A sum of squares for a Heisenberg magnet on two tetrahedra that share an edge

Site i has spin sᵢ and spin vector Sᵢ (ħ = 1). Enclose the lowest eigenvalue E₀ of
  (a) H = S₁·S₂ + 2S₁·S₃ + S₁·S₄ + 2S₂·S₃ + S₂·S₄ + S₃·S₄ + S₃·S₅ + S₃·S₆ + 2S₄·S₅ + 2S₄·S₆ + S₅·S₆, with all spins 1/2
  (b) H = 2S₁·S₂ + 3S₁·S₃ + 3S₁·S₄ + 3S₂·S₃ + 3S₂·S₄ + 2S₃·S₄ + 3S₃·S₅ + 3S₃·S₆ + 3S₄·S₅ + 3S₄·S₆ + 2S₅·S₆, with all spins 1/2

Bounds are rounded outwards (lower ones down, upper ones up). Percentages come from the rounded numbers as printed.

(a) The aim is to write the energy as a constant plus squares A†A, whose means cannot be negative. Write [i j] for 4Sᵢ·Sⱼ. For spins ½, [i j]² = 3 − 2[i j] and [i j][j k] + [j k][i j] = 2[i k]. H is unchanged by the site permutations (1 5 2 6)(3 4) and (1 2). Average the ground state over the group that these generate, and write ≃ between operators that then have equal means. Let K = 4H ≃ 2[1 2] + 8[1 3] + 4[1 4] + [3 4], and take
  A₁ = 8 − 3[1 6] − 3[2 6] − 2[3 6] + 2[4 6] + 2[5 6]
    A₁² = 154 − 66[1 6] − 66[2 6] − 40[3 6] + 24[4 6] + 24[5 6] + 18[1 2] + 12[1 3] − 12[1 4] − 12[1 5] + 12[2 3] − 12[2 4] − 12[2 5] − 8[3 4] − 8[3 5] + 8[4 5] ≃ 154 − 156[1 5] − 72[1 4] + 56[1 3] + 42[1 2] − 8[3 4]
  A₂ = 8 + [1 4] + [2 4] + [3 4] + 2[4 5] + 2[4 6]
    A₂² = 97 + 14[1 4] + 14[2 4] + 14[3 4] + 24[4 5] + 24[4 6] + 2[1 2] + 2[1 3] + 4[1 5] + 4[1 6] + 2[2 3] + 4[2 5] + 4[2 6] + 4[3 5] + 4[3 6] + 8[5 6] ≃ 97 + 36[1 4] + 14[3 4] + 52[1 3] + 10[1 2] + 16[1 5]
Let W = A₁² + 10A₂², and compare it with the energy term by term:
operator | coefficient in W | in 72K
[1 2] | 42 + 10·10 = 142 | 144
[1 3] | 56 + 10·52 = 576 | 576
[1 4] | −72 + 10·36 = 288 | 288
[3 4] | −8 + 10·14 = 132 | 72
[1 5] | −156 + 10·16 = 4 | 0
1 | 154 + 10·97 = 1124 | 0
So 72K ≃ W − 1124 + 2[1 2] − 60[3 4] − 4[1 5]. As ⟨W⟩ ≥ 0 and each bracket is −3 or 1, 4E₀ ≥ (−1124 − 6 − 60 − 4)/72 = −199/12 ≥ −16.5834.

For an upper bound, take the state with
  S₃ + S₄ (spin 1) and S₁ + S₂ + S₅ + S₆ (spin 2) coupled to spin 1 down, with scalar product −3 and ⟨S₁ᶻ⟩ = ⟨S₂ᶻ⟩ = ⟨S₅ᶻ⟩ = ⟨S₆ᶻ⟩ = −3/8, ⟨S₃ᶻ⟩ = ⟨S₄ᶻ⟩ = 1/4
In a group of sites at its largest spin p, Sᵢ acts as sᵢ/p times the group's spin, and an inner bond gives sᵢsⱼ. The moments follow from a rule: if spins p and q are coupled to total spin S with Sᶻ = S, the first has the mean z component [S(S+1) + p(p+1) − q(q+1)]/(2S + 2). This gives ⟨H⟩ = 1/4 + 2·(−3/8) − 3/8 + 2·(−3/8) − 3/8 + 1/4 − 3/8 − 3/8 + 2·(−3/8) + 2·(−3/8) + 1/4 = −15/4 = −3.75.

Hence −4.1459 ≤ E₀ ≤ −3.75, a gap of 11% of the trial energy's depth below the spectrum's mean (at 0). Numerically (uncertified) E₀ ≈ −3.9821, so the upper bound has 59% of the slack.

(b) H is unchanged by the site permutations (1 5 2 6), (1 2) and (3 4). Average the ground state over the group that these generate, and write ≃ between operators that then have equal means. Let K = 4H ≃ 4[1 2] + 24[1 3] + 2[3 4], and take
  A₁ = 3 − 2[1 5] − 2[2 5] + [5 6]
    A₁² = 36 − 20[1 5] − 20[2 5] + 4[5 6] + 8[1 2] − 4[1 6] − 4[2 6] ≃ 36 − 48[1 5] + 12[1 2]
  A₂ = 10 + 2[1 4] + 2[2 4] + [3 4] + 2[4 5] + 2[4 6]
    A₂² = 151 + 32[1 4] + 32[2 4] + 18[3 4] + 32[4 5] + 32[4 6] + 8[1 2] + 4[1 3] + 8[1 5] + 8[1 6] + 4[2 3] + 8[2 5] + 8[2 6] + 4[3 5] + 4[3 6] + 8[5 6] ≃ 151 + 144[1 3] + 18[3 4] + 16[1 2] + 32[1 5]
Let W = 2A₁² + 3A₂²:
operator | in W | in 18K
[1 2] | 2·12 + 3·16 = 72 | 72
[1 3] | 3·144 = 432 | 432
[3 4] | 3·18 = 54 | 36
[1 5] | 2·(−48) + 3·32 = 0 | 0
1 | 2·36 + 3·151 = 525 | 0
So 18K ≃ W − 525 − 18[3 4]. Thus 4E₀ ≥ (−525 − 18)/18 = −181/6 ≥ −30.1667.

For an upper bound, take the state with
  S₁ + S₂ + S₅ + S₆ (spin 2) and S₃ + S₄ (spin 1) coupled to spin 1 up, with scalar product −3 and ⟨S₁ᶻ⟩ = ⟨S₂ᶻ⟩ = ⟨S₅ᶻ⟩ = ⟨S₆ᶻ⟩ = 3/8, ⟨S₃ᶻ⟩ = ⟨S₄ᶻ⟩ = −1/4
This gives ⟨H⟩ = 2·(1/4) + 3·(−3/8) + 3·(−3/8) + 3·(−3/8) + 3·(−3/8) + 2·(1/4) + 3·(−3/8) + 3·(−3/8) + 3·(−3/8) + 3·(−3/8) + 2·(1/4) = −15/2 = −7.5.

Hence −7.5417 ≤ E₀ ≤ −7.5, a gap of 0.56% of the trial energy's depth below the spectrum's mean (at 0). Numerically E₀ ≈ −7.5000, so the lower bound has all of the slack.